A spin glass with local fields on the triangular tube, repeating every 15 sites

The infinite triangular tube has sites (0,0,0), (0,1,0), (0,0,1), repeated with period (1,0,0), with metric R² = x² + y² + yz + z². Spins σ = ±1 have H = −Σ J σσ′ − Σ η σ, with bonds on the pairs at R² = 1. The couplings have period (5,0,0). A cell's sites are a (0,0,0), b (1,0,0), c (2,0,0), d (3,0,0), e (4,0,0), f (0,1,0), g (1,1,0), h (2,1,0), i (3,1,0), j (4,1,0), k (0,0,1), l (1,0,1), m (2,0,1), n (3,0,1), o (4,0,1). Two letters name a bond, which may cross into the next cell. Unless listed, J = 1 and η = 0.

Sample 1: J = −1 on cd, dn, eo, hi; η = 1 on k, m; η = 2 on a.
Sample 2: J = −1 on bg, cd, de; η = 1 on c, n; η = −2 on a, f; η = 2 on j.
Sample 3: J = −1 on hi, hm; η = −1 on f; η = 1 on a, e.
Sample 4: J = −1 on bl, cd, fk, ko; η = −1 on m; η = 1 on c, j, o; η = −2 on l; η = 2 on a, e, h, k.

Bound each sample's ground-state energy per cell, E₀, over all configurations of the infinite lattice.

Per cell, E = −S + 2W, where S is the sum of the strengths |J| and |η|, and W is that sum over the broken (positive) terms. A loop with a negative product of J, or a path [a…b] with a negative product of J and its two end fields, must break one of these terms. If such loops and paths are weighted so that those through each term add to at most its strength, their total weight is at most W. Those tried here repeat no letter, paths have at most 6 terms, and loops must close in the infinite lattice.

Sample 1 has S = 34. Its shortest candidates have 3 terms (din, ejo), and the best weights give W ≥ 2. Breaking di, ej in every cell would pay for these, but gives aeok no break. Allowing up to 4, 5, 6 terms (4, 17, 28 candidates) gives 2, 3, 4.
The certificate puts weight 1 on hinm, dijon, ejfko, [aedcm]. So E₀ ≥ −34 + 2·4 = −26.
Setting σ = +1 on the whole cell breaks cd, dn, eo, hi, so W = 4 and E₀ = −26. The shortest loops and paths proved 50% of W. A ground state can break terms with spare strength only at zero density, and here these are ab, af, ak, bc, bg, bl, ch, fg, gh, gl, kl, lm, a, k.

Sample 2 has S = 38. Its shortest candidates have 3 terms ([fj], bgl), and the best weights give W ≥ 2. Breaking bg, fj in every cell would pay for these, but gives cdnm no break. Allowing up to 4, 5 terms (12, 43 candidates) gives 6, 7.
The certificate puts weight 1 on bgl, [fj], cdnm, [abc], [aej], deoji, [fkon]. So E₀ ≥ −38 + 2·7 = −24.
Setting σ = +1 on the whole cell breaks bg, cd, de, a, f (a single letter is a field), so W = 7 and E₀ = −24. The shortest loops and paths proved 29% of W. Strength is spare on af, ak, ch, fg, gh, hi, hm, in, kl, lm.

Sample 3 has S = 33. Its shortest candidates have 3 terms ([af], chm), and the best weights give W ≥ 2. Breaking af, ch in every cell would pay for these, but gives ghml no break. Allowing up to 4 terms (7 candidates) gives 3.
The certificate puts weight 1 on [af], cdih, ghml. So E₀ ≥ −33 + 2·3 = −27.
Setting σ = +1 on the whole cell breaks hi, hm, f, so W = 3 and E₀ = −27. The shortest loops and paths proved 67% of W. Strength is spare on ab, ae, ak, bc, bg, bl, cm, de, dn, ej, eo, fg, fj, fk, ij, in, jo, kl, ko, mn, no, e.

Sample 4 has S = 44. Its shortest candidates have 3 terms ([cm], [hm], [kl], [ko], afk, bgl), and the best weights give W ≥ 5. Breaking af, bg, kl, ko, m in every cell would pay for these, but gives bcml no break. Allowing up to 4 terms (26 candidates) gives 7.
The certificate puts weight 1 on afk, bgl, [cm], [kl], [ko], cdih, [hml]. So E₀ ≥ −44 + 2·7 = −30.
Setting σ = +1 on the whole cell breaks bl, cd, fk, ko, l, m, so W = 7 and E₀ = −30. The shortest loops and paths proved 71% of W. Strength is spare on ab, ae, bc, de, dn, ej, eo, fg, fj, gh, ij, in, jo, mn, no, a, e, h, j.

All this took 0.07 s, with the cell's loops and paths already listed.